Periodic minorants for the fluxonium potential φ² + 6 cos φ − 3 cos 2φ

A Josephson junction shunted by an inductor, at half a flux quantum, has H = 4n² + V in units of its charging energy, with V = φ² + 6 cos φ − 3 cos 2φ. Here n = −i d/dφ, and φ runs over the whole line. Bound the two lowest levels, E₀ and E₁.

Bounds, including those on π² and E₁ − E₀, are rounded outwards (lower ones down, upper ones up). Gaps come from the printed numbers.

Replacing the cosines by −9 leaves an oscillator of frequency 4, so E₀ ≥ −7.00 and E₁ ≥ −3.00. To do better, take a whole number M, put z = cos(φ/M), and keep the first J of the positive terms in φ² = M²[2(1 − z) + (1/3)(1 − z)² + (4/45)(1 − z)³ + …], for |φ| ≤ πM. Neumann cuts at ±πM only lower the levels, so in each parity the lesser of the inner level and the least V outside is a lower bound. With M = 2, V > 30.2 outside, as π² > 9.8, and J = 1 gives V ≥ −24z⁴ + 36z² − 8z − 1 inside. The inner problem's lowest even and odd states ψ have the sign of a factor G, so μₜ = ∫zᵗGψ dφ are moments of a positive measure (Handy and Bessis). Write (H − E)Gh(z) = GR, with primes for d/dz. Then ∫GRψ dφ = 0 is their recursion.
For E₀, with G = 1 and μ₀ = 1:
  R = (z² − 1)h″ + zh′ + (−24z⁴ + 36z² − 8z − 1 − E)h
  −24μₜ₊₄ + 36μₜ₊₂ − 8μₜ₊₁ + [(t + 1)(t − 1) − E]μₜ − t(t − 1)μₜ₋₂ = 0
  μ₄ = (−1 − E − 8μ₁ + 36μ₂)/24
  μ₅ = (−Eμ₁ − 8μ₂ + 36μ₃)/24
  μ₆ = (−7 − 3E − 24μ₁ + 114μ₂ − 2Eμ₂ − 16μ₃)/48
At E = 3,
  h = z⁸ − z⁷ − 2.6z⁶ + 2.5z⁵ + 3.7z⁴ − 2.61z³ − 3.1z² + 1.38z + 1.525
  h′ = 8z⁷ − 7z⁶ − 15.6z⁵ + 12.5z⁴ + 14.8z³ − 7.83z² − 6.2z + 1.38
  h″ = 56z⁶ − 42z⁵ − 78z⁴ + 50z³ + 44.4z² − 15.66z − 6.2
  R = −24z¹² + 24z¹¹ + 98.4z¹⁰ − 104z⁹ − 114.4z⁸ + 128.44z⁷ + 48.4z⁶ − 62.18z⁵ − 4.92z⁴ + 11.43z³ − 0.54z² − 0.68z + 0.1
R is positive for −1 < z < 1, with minimum 0.0060 at z ≈ 0.574. As h > 0 too, the local energy E + R/h exceeds E, and E₀ > 3 (Barta).
For E₁, with G = sin(φ/4) and μ₀ = 1:
  R = (z² − 1)h″ + (2z + 1)h′ + (−24z⁴ + 36z² − 8z − 0.75 − E)h
  −24μₜ₊₄ + 36μₜ₊₂ − 8μₜ₊₁ + [0.25(2t + 3)(2t − 1) − E]μₜ + tμₜ₋₁ − t(t − 1)μₜ₋₂ = 0
  μ₄ = (−3 − 4E − 32μ₁ + 144μ₂)/96
  μ₅ = (4 + 5μ₁ − 4Eμ₁ − 32μ₂ + 144μ₃)/96
  μ₆ = (−25 − 12E − 80μ₁ + 474μ₂ − 8Eμ₂ − 64μ₃)/192
At E = 3.26,
  h = z⁸ − 10z⁷ − 7z⁶ + 30z⁵ + 19z⁴ − 33.7z³ − 20.87z² + 21.09z + 15.58
  h′ = 8z⁷ − 70z⁶ − 42z⁵ + 150z⁴ + 76z³ − 101.1z² − 41.74z + 21.09
  h″ = 56z⁶ − 420z⁵ − 210z⁴ + 600z³ + 228z² − 202.2z − 41.74
  R = −24z¹² + 240z¹¹ + 204z¹⁰ − 1088z⁹ − 560.01z⁸ + 1432.9z⁷ + 552.95z⁶ − 713.66z⁵ − 191.83z⁴ + 132.937z³ + 21.5287z² − 6.5709z + 0.3542
R is positive for −1 < z < 1, with minimum 0.0094 at z ≈ −0.451. Also h > 0, so E₁ > 3.26.

The table has the best bounds found for other M and J too, each with an exactly checked h. Diagonalization guides the choice of M, E and the highest moment, and the times leave out the lower orders run first. The gap is from E₀'s lower bound to its best upper bound, which is given below, relative to E₁ − E₀ ≈ 0.643.

M | J | highest moment in either parity | E₀ ≥ | E₁ ≥ | gap | seconds
2 | 1 | 16 | 3.07 | 3.3 | 1.4 | 0.3
2 | 2 | 16 | 3.77 | 4.29 | 0.35 | 0.3
3 | 1 | 24 | 3.61 | 4.08 | 0.59 | 0.5
3 | 3 | 32 | 3.9840 | 4.621 | 0.013 | 1
4 | 4 | 40 | 3.99184 | 4.63465 | 3.2×10⁻⁴ | 3
5 | 8 | 48 | 3.99204348 | 4.63500269 | 3.4×10⁻⁷ | 6

For M = 3 and J = 3 the potential is −96z⁶ + 144z⁴ + 23.2z³ − 48.6z² − 44.4z + 24.8. Moments up to z⁸, z¹², z¹⁶, z²⁰, z²⁴ and z³² give E₀ ≥ 0.1, 3.48, 3.89, 3.980, 3.9838 and 3.9840.

From above, a Gaussian of variance v, and φ times it, have the energies
  1/v + v + 6 exp(−0.5v) − 3 exp(−2v)
  3/v + 3v + 6(1 − v) exp(−0.5v) − 3(1 − 4v) exp(−2v)

oscillator states of each parity | v | E₀ ≤ | E₁ ≤
1 | 2 | 4.66 | 5.68
4 | 0.7 | 4.011 | 4.663
12 | 0.5 | 3.99204372 | 4.63500304
45 | 0.4 | 3.99204370 | 4.63500304

So the best bounds put the transition energy E₁ − E₀ in [0.64295899, 0.64295956].